Ground-state bootstrap of three coupled Kerr oscillators

Bosonic modes a, b and c have, with no cut-off on the number of quanta,
  H = a†²a² − a†a + b†²b² − b†b + c†²c² − c†c + (a†b† + ab) + (b†c† + bc) + (a†c† + ac).
Bound its lowest eigenvalue E₀ on both sides.

Bounds, including derived ones, are rounded outwards (lower ones down, upper ones up). Widths and growth factors come from the printed numbers.

Means are taken in a ground state, averaged over (a, b, c) → (−a, −b, −c), (b, c) → (c, b), (a, b) → (b, a) and complex conjugation, so they are real. The equations of motion are
  [a, H] = 2a†a² − a + b† + c†
  [b, H] = 2b†b² + a† − b + c†
  [c, H] = 2c†c² + a† + b† − c
Stationarity, ⟨[O, H]⟩ = 0, gives
  O = a²: 4⟨a†a³⟩ + 2⟨b†a⟩ + 2⟨c†a⟩ = 0
  O = ab: 2⟨a†a²b⟩ + 2⟨b†ab²⟩ + ⟨a†a⟩ − 2⟨ab⟩ + ⟨c†a⟩ + ⟨b†b⟩ + ⟨c†b⟩ + 1 = 0
  O = bc: 2⟨b†b²c⟩ + 2⟨c†bc²⟩ + ⟨b†a⟩ + ⟨c†a⟩ + ⟨b†b⟩ − 2⟨bc⟩ + ⟨c†c⟩ + 1 = 0
  O = ac: 2⟨a†a²c⟩ + 2⟨c†ac²⟩ + ⟨a†a⟩ + ⟨b†a⟩ − 2⟨ac⟩ + ⟨c†b⟩ + ⟨c†c⟩ + 1 = 0
No operator lowers the ground energy, so ⟨O†[H, O]⟩ ≥ 0:
  O = a: −2⟨a†²a²⟩ + ⟨a†a⟩ − ⟨ab⟩ − ⟨ac⟩ ≥ 0
  O = a†: 2⟨a†²a²⟩ + 3⟨a†a⟩ + ⟨ab⟩ + ⟨ac⟩ − 1 ≥ 0
  O = a†a: −⟨ab⟩ − ⟨ac⟩ ≥ 0
  O = a†b: 2⟨a†²b†a²b⟩ − 2⟨a†b†²ab²⟩ − ⟨a†a²b⟩ + 4⟨a†b†ab⟩ − ⟨a†abc⟩ + ⟨b†ab²⟩ + ⟨b†abc⟩ − 2⟨b†²b²⟩ − 2⟨ab⟩ − ⟨bc⟩ ≥ 0

By themselves, squares O†O with O above degree 2 add nothing, since their leading terms can't cancel. They count in the rows that impose both ⟨O†O⟩ ≥ 0 and ⟨O†[H, O]⟩ ≥ 0. The table has the least and greatest ⟨H⟩ that the constraints allow, for all O up to a degree, from exactly checked semidefinite duals. The width between them is relative to 2.23, the best upper bound's gain over the best coherent state, whose energy is about −6.75.

constraints | free moments | lower | upper | width | seconds
squares only | 20 | −9.15 | none | — | 0.09
both, degree 2 | 33 | −9.14 | −3.53 | 2.5 | 0.2
both, degree 3 | 105 | −9.035 | −7.68 | 0.61 | 3
both, degree 4 | 254 | −8.98280 | −8.939 | 0.020 | 95

A trial state with 18 oscillator states a mode gives E₀ ≤ −8.98248. With constraints left out at degree 3, each bound's distance from the opposite end of the best interval, [−8.98280, −8.98248], grows by the factor in brackets:

restriction | lower | upper
O above degree 2 only annihilates | −9.13 (×2.8) | −3.53 (×4.2)
O above degree 2 has at most one creation operator | −9.075 (×1.8) | −4.99 (×3.1)
no O above degree 2 mixes modes | −9.14 (×3.0) | −3.90 (×3.9)
⟨O†[H, O]⟩ ≥ 0 only to degree 2, stationarity kept | −9.038 (×1.1) | −6.08 (×2.2)
⟨O†O⟩ only to degree 2 | −9.12 (×2.6) | −6.42 (×2.0)

With ⟨H⟩ at most the trial state's energy, the constraints bound other means, beside uncertified values.

mean of | certified at degree 3 | an optimum with squares only
a†a | [1.744, 1.795] | 1.79
a†²a² | [2.05, 2.21] | 2.13
a†² + a² | [−2.25, −2.04] | −2.13
a†b + b†a | [2.66, 2.88] | 2.76
a†b† + ab | [−3.42, −3.29] | −3.39
a†b†ab | [3.28, 3.45] | 3.46

The best coherent state, rounded to a = −1.2i, b = −1.2i and c = −1.2i, gives E₀ ≤ −6.739. The ratio ⟨a†²a²⟩/⟨a†a⟩² is in [0.636, 0.727], so the number distribution is narrower than Poisson's. The covariance of a†a and b†b is positive, in [0.05, 0.41].